Tsirelson's bound for a Bell operator with 5 + 3 observables

Hermitian operators Aᵢ on one system and Bⱼ on another all square to 1. Let E₀ be the least mean of H over all such operators and all states. Does the bound for numbers ±1 still hold?
  (a) H = A₁(2B₁ + B₂ + 2B₃) + A₂(3B₁ + 2B₂ + 3B₃) + A₃(2B₁ − B₃) + A₄(2B₂ − 2B₃) + A₅(3B₂ − 3B₃)
  (b) H = A₁(B₁ + B₂ + B₃) + A₂(B₁ − B₂ + B₃) + A₃(B₁ − B₃) + A₄(B₂ − B₃) + A₅(B₂ − B₃)
  (c) H = A₁(B₁ + B₂ + B₃) + A₂(B₁ − B₂ − B₃) + A₃(B₁ + B₃) + A₄(B₂ − B₃) + A₅(B₂ − B₃)
  (d) H = A₁(2B₁ + B₂ + 2B₃) + A₂(B₁ + 2B₂ − 2B₃) + A₃(B₁ − 2B₃) + A₄(B₂ + 2B₃) + A₅(2B₂ − B₃)

Bounds are rounded outwards (lower ones down, upper ones up). Percentages come from the rounded numbers as printed.

(a) Write H = Σ AᵢCᵢ. With numbers ±1, the best A's give −Σ|Cᵢ|, and B₁ = 1 loses nothing. The signs of the B's give Σ|Cᵢ| = 14 for +++, 16 for ++−, 18 for +−+, 6 for +−−. So classically H ≥ −18.

For operators, with braces for anticommutators,
  C₁² = 9 + 2{B₁, B₂} + 4{B₁, B₃} + 2{B₂, B₃}
  C₂² = 22 + 6{B₁, B₂} + 9{B₁, B₃} + 6{B₂, B₃}
  C₃² = 5 − 2{B₁, B₃}
  C₄² = 8 − 4{B₂, B₃}
  C₅² = 18 − 9{B₂, B₃}
Weights are chosen roughly in proportion to 1/√⟨Cᵢ²⟩ at a numerical minimum of ⟨H⟩. The anticommutators cancel or fit into squares: W = 3C₁² + 2C₂² + 6C₃² + 3C₄² + 2C₅² = 161 + 18{B₁, B₂} + 18{B₁, B₃} − 12{B₂, B₃} = 212 − [3(−3B₁ + 2B₂ + 2B₃)²] ≤ 212. As ⟨AᵢCᵢ⟩² ≤ ⟨Cᵢ²⟩, Cauchy–Schwarz gives ⟨H⟩² ≤ (1/3 + 1/2 + 1/6 + 1/3 + 1/2)·212 = 1166/3, and E₀ ≥ −19.7147.

In a singlet, spin components along unit vectors a and b have the mean product −a·b, so an Aᵢ along Cᵢ gives minus its length. With Pauli matrices Z and X, take B₁ = Z, B₂ = (1/2)Z + (√3/2)X, B₃ = (1/2)Z − (√3/2)X. Then
  C₁ = (7/2)Z − (√3/2)X, of length √13
  C₂ = (11/2)Z − (√3/2)X, of length √31
  C₃ = (3/2)Z + (√3/2)X, of length √3
  C₄ = 2√3 X, of length 2√3
  C₅ = 3√3 X, of length 3√3
and ⟨H⟩ = −6√3 − √13 − √31 ≤ −19.5656, which breaks the classical bound.

Hence −19.7147 ≤ E₀ ≤ −19.5656, a gap of 9.5% of the trial state's violation of the classical bound (19.5656 − 18 = 1.5656).

(b) The signs of the B's give Σ|Cᵢ| = 4 for +++, 8 for ++−, 8 for +−+, 4 for +−−. So classically H ≥ −8.

For operators,
  C₁² = 3 + {B₁, B₂} + {B₁, B₃} + {B₂, B₃}
  C₂² = 3 − {B₁, B₂} + {B₁, B₃} − {B₂, B₃}
  C₃² = 2 − {B₁, B₃}
  C₄² = 2 − {B₂, B₃}
  C₅² = 2 − {B₂, B₃}
Then W = 4C₁² + 2C₂² + 4C₃² + 3C₄² + 3C₅² = 38 + 2{B₁, B₂} + 2{B₁, B₃} − 4{B₂, B₃} = 47 − [(B₁ − 2B₂ − 2B₃)²] ≤ 47. So ⟨H⟩² ≤ (1/4 + 1/2 + 1/4 + 1/3 + 1/3)·47 = 235/3, and E₀ ≥ −8.8507.

Take B₁ = Z, B₂ = X, B₃ = (5/13)Z − (12/13)X. Then
  C₁ = (18/13)Z + (1/13)X, of length 5√13/13
  C₂ = (18/13)Z − (25/13)X, of length √949/13
  C₃ = (8/13)Z + (12/13)X, of length 4√13/13
  C₄ = −(5/13)Z + (25/13)X, of length 5√26/13
  C₅ = −(5/13)Z + (25/13)X, of length 5√26/13
and ⟨H⟩ ≤ −8.7881, which breaks the classical bound.

Hence −8.8507 ≤ E₀ ≤ −8.7881, a gap of 7.9% of the trial state's violation of the classical bound (8.7881 − 8 = 0.7881).

(c) The signs of the B's give Σ|Cᵢ| = 6 for +++, 6 for ++−, 8 for +−+, 4 for +−−. So classically H ≥ −8.

For operators,
  C₁² = 3 + {B₁, B₂} + {B₁, B₃} + {B₂, B₃}
  C₂² = 3 − {B₁, B₂} − {B₁, B₃} + {B₂, B₃}
  C₃² = 2 + {B₁, B₃}
  C₄² = 2 − {B₂, B₃}
  C₅² = 2 − {B₂, B₃}
Then W = 4C₁² + 4C₂² + 3C₃² + 4C₄² + 4C₅² = 46 + 3{B₁, B₃} = 52 − [3(B₁ − B₃)²] ≤ 52. So ⟨H⟩² ≤ (1/4 + 1/4 + 1/3 + 1/4 + 1/4)·52 = 208/3, and E₀ ≥ −4√39/3 ≥ −8.3267.

Take B₁ = Z, B₂ = −(3/5)Z − (4/5)X, B₃ = (12/13)Z − (5/13)X. Then
  C₁ = (86/65)Z − (77/65)X, of length √533/13
  C₂ = (44/65)Z + (77/65)X, of length 11√65/65
  C₃ = (25/13)Z − (5/13)X, of length 5√26/13
  C₄ = −(99/65)Z − (27/65)X, of length 9√130/65
  C₅ = −(99/65)Z − (27/65)X, of length 9√130/65
and ⟨H⟩ ≤ −8.2588, which breaks the classical bound.

Hence −8.3267 ≤ E₀ ≤ −8.2588, a gap of 26% of the trial state's violation of the classical bound (8.2588 − 8 = 0.2588).

(d) The signs of the B's give Σ|Cᵢ| = 11 for +++, 13 for ++−, 11 for +−+, 9 for +−−. So classically H ≥ −13.

For operators,
  C₁² = 9 + 2{B₁, B₂} + 4{B₁, B₃} + 2{B₂, B₃}
  C₂² = 9 + 2{B₁, B₂} − 2{B₁, B₃} − 4{B₂, B₃}
  C₃² = 5 − 2{B₁, B₃}
  C₄² = 5 + 2{B₂, B₃}
  C₅² = 5 − 2{B₂, B₃}
Then W = 3C₁² + 2C₂² + 4C₃² + 5C₄² + 4C₅² = 110 + 10{B₁, B₂} = 130 − [10(B₁ − B₂)²] ≤ 130. So ⟨H⟩² ≤ (1/3 + 1/2 + 1/4 + 1/5 + 1/4)·130 = 598/3, and E₀ ≥ −14.1186.

Take B₁ = Z, B₂ = Z, B₃ = −(1/2)Z − (√3/2)X. Then
  C₁ = 2Z − √3 X, of length √7
  C₂ = 4Z + √3 X, of length √19
  C₃ = 2Z + √3 X, of length √7
  C₄ = −√3 X, of length √3
  C₅ = (5/2)Z + (√3/2)X, of length √7
and ⟨H⟩ = −√3 − 3√7 − √19 ≤ −14.0282, which breaks the classical bound.

Hence −14.1186 ≤ E₀ ≤ −14.0282, a gap of 8.8% of the trial state's violation of the classical bound (14.0282 − 13 = 1.0282).